Uncertainty principles compared for a quadratic-plus-quartic potential in four dimensions

(a) A particle in four dimensions has H = −∇² + V with V = r⁴ + r²/2 (ħ²/2m = 1). E₀ is its lowest energy with angular momentum ℓ = 1. Find which inequalities for the kinetic energy T bound E₀, and how well.
(b) As in (a), with V = r⁴ + r².

Bounds are rounded outwards (lower ones down, upper ones up). Gaps and percentages come from the rounded numbers as printed.

(a) Writing ψ = rYf(r), with Y a spherical harmonic, makes f a radial function in 6 dimensions, with ∇²f = f″ + 5f′/r and weight r⁵.

The radial field r^q has divergence (q + 5)r^(q − 1), so Cauchy–Schwarz gives 4T⟨r^(2q)⟩ ≥ (q + 5)²⟨r^(q − 1)⟩². The power means ⟨r^k⟩^(1/k) grow with k.

Hardy, q = −1. T ≥ 4⟨1/r²⟩, so H ≥ U = r⁴ + r²/2 + 4/r², and
  r²(U − 16/3) = r⁶ + r⁴/2 − 16r²/3 + 4 = (r² − 4/3)²(r² + 1/6) + 3(r² − 10/9)² ≥ 0
gives E₀ ≥ 16/3 > 5.3333.

Coulomb, q = 0. With s = 1/⟨1/r⟩, T ≥ 25/(4s²), while ⟨r⁴⟩ ≥ s⁴ and ⟨r²⟩ ≥ s². So ⟨H⟩ ≥ F = s⁴ + s²/2 + 25/(4s²), and
  s²(F − 451/64) = s⁶ + s⁴/2 − 451s²/64 + 25/4 = (s² − 11/8)²(s² + 13/4) + 27/256 ≥ 0
gives E₀ ≥ 451/64 > 7.0468.

Heisenberg, q = 1. With s = √⟨r²⟩, T ≥ 9/s², while ⟨r⁴⟩ ≥ s⁴ and ⟨r²⟩ = s². So ⟨H⟩ ≥ F = s⁴ + s²/2 + 9/s², and
  s²(F − 179/20) = s⁶ + s⁴/2 − 179s²/20 + 9 = s²(s² − 3/2)² + (7/2)(s² − 8/5)² + 1/25 ≥ 0
gives E₀ ≥ 179/20 = 8.95.

Upper bound. The mean energy of any trial state is at least E₀. The state f = e^(−ar²/2) has ⟨rⁿ⁺²⟩/⟨rⁿ⟩ = (n + 6)/(2a), and kinetic energy 3a. So ⟨H⟩ = 3a + 12/a² + 3/(2a), which has a minimum near a = 2.08, and a = 2 gives E₀ ≤ 6 + 3 + 3/4 = 39/4 = 9.75.

A more flexible state does better. Take f = (1 + 2r²/3)φ with φ = e^(−4r²/3), so that f′/φ = −16r³/9 − 4r/3. Averaging over the normalized φ², ⟨rⁿ⁺²⟩/⟨rⁿ⟩ = 3(n + 6)/16, so ⟨r²⟩ = 9/8, ⟨r⁴⟩ = 27/16, ⟨r⁶⟩ = 405/128 and ⟨r⁸⟩ = 3645/512. Then
  norm = ⟨4r⁴/9 + 4r²/3 + 1⟩ = 3/4 + 3/2 + 1 = 13/4
  kinetic = ⟨256r⁶/81 + 128r⁴/27 + 16r²/9⟩ = 10 + 8 + 2 = 20
  potential = ⟨4r⁸/9 + 14r⁶/9 + 5r⁴/3 + r²/2⟩ = 405/128 + 315/64 + 45/16 + 9/16 = 1467/128
and E₀ ≤ (20 + 1467/128)/(13/4) = 4027/416 < 9.6803.

So 8.9500 ≤ E₀ ≤ 9.6803, a gap of 7.5% of the height above the bottom of the well. Numerically (uncertified) E₀ ≈ 9.67491. On the same scale the lower bounds 5.3333, 7.0468 and 8.9500 miss it by 45%, 27% and 7.5%, and the upper bounds 9.7500 and 9.6803 by 0.78% and 0.056%.

(b) Hardy, q = −1. T ≥ 4⟨1/r²⟩, so H ≥ U = r⁴ + r² + 4/r², and
  r²(U − 47/8) = r⁶ + r⁴ − 47r²/8 + 4 = r²(r² − 1)² + 3(r² − 55/48)² + 47/768 ≥ 0
gives E₀ ≥ 47/8 = 5.875.

Coulomb, q = 0. With s = 1/⟨1/r⟩, T ≥ 25/(4s²), while ⟨r⁴⟩ ≥ s⁴ and ⟨r²⟩ ≥ s². So ⟨H⟩ ≥ F = s⁴ + s² + 25/(4s²), and
  s²(F − 31/4) = s⁶ + s⁴ − 31s²/4 + 25/4 = s²(s² − 3/2)² + 4(s² − 5/4)² ≥ 0
gives E₀ ≥ 31/4 = 7.75.

Heisenberg, q = 1. With s = √⟨r²⟩, T ≥ 9/s², while ⟨r⁴⟩ ≥ s⁴ and ⟨r²⟩ = s². So ⟨H⟩ ≥ F = s⁴ + s² + 9/s², and
  s²(F − 39/4) = s⁶ + s⁴ − 39s²/4 + 9 = (s² − 3/2)²(s² + 4) ≥ 0
gives E₀ ≥ 39/4 = 9.75.

Upper bound. The state f = e^(−ar²/2) has ⟨rⁿ⁺²⟩/⟨rⁿ⟩ = (n + 6)/(2a), and kinetic energy 3a. So ⟨H⟩ = 3a + 12/a² + 3/a, which has a minimum near a = 2.17, and a = 9/4 gives E₀ ≤ 27/4 + 64/27 + 4/3 = 1129/108 < 10.454.

A more flexible state does better. Take f = (1 + 4r²/5)φ with φ = e^(−7r²/5), so that f′/φ = −56r³/25 − 6r/5. Averaging over the normalized φ², ⟨rⁿ⁺²⟩/⟨rⁿ⟩ = 5(n + 6)/28, so ⟨r²⟩ = 15/14, ⟨r⁴⟩ = 75/49, ⟨r⁶⟩ = 1875/686 and ⟨r⁸⟩ = 28125/4802. Then
  norm = ⟨16r⁴/25 + 8r²/5 + 1⟩ = 48/49 + 12/7 + 1 = 181/49
  kinetic = ⟨3136r⁶/625 + 672r⁴/125 + 36r²/25⟩ = 96/7 + 288/35 + 54/35 = 822/35
  potential = ⟨16r⁸/25 + 56r⁶/25 + 13r⁴/5 + r²⟩ = 9000/2401 + 300/49 + 195/49 + 15/14 = 71655/4802
and E₀ ≤ (822/35 + 71655/4802)/(181/49) < 10.398.

So 9.750 ≤ E₀ ≤ 10.398, a gap of 6.2% of the height above the bottom of the well. Numerically (uncertified) E₀ ≈ 10.3906. On the same scale the lower bounds 5.875, 7.750 and 9.750 miss it by 43%, 25% and 6.2%, and the upper bounds 10.454 and 10.398 by 0.61% and 0.071%.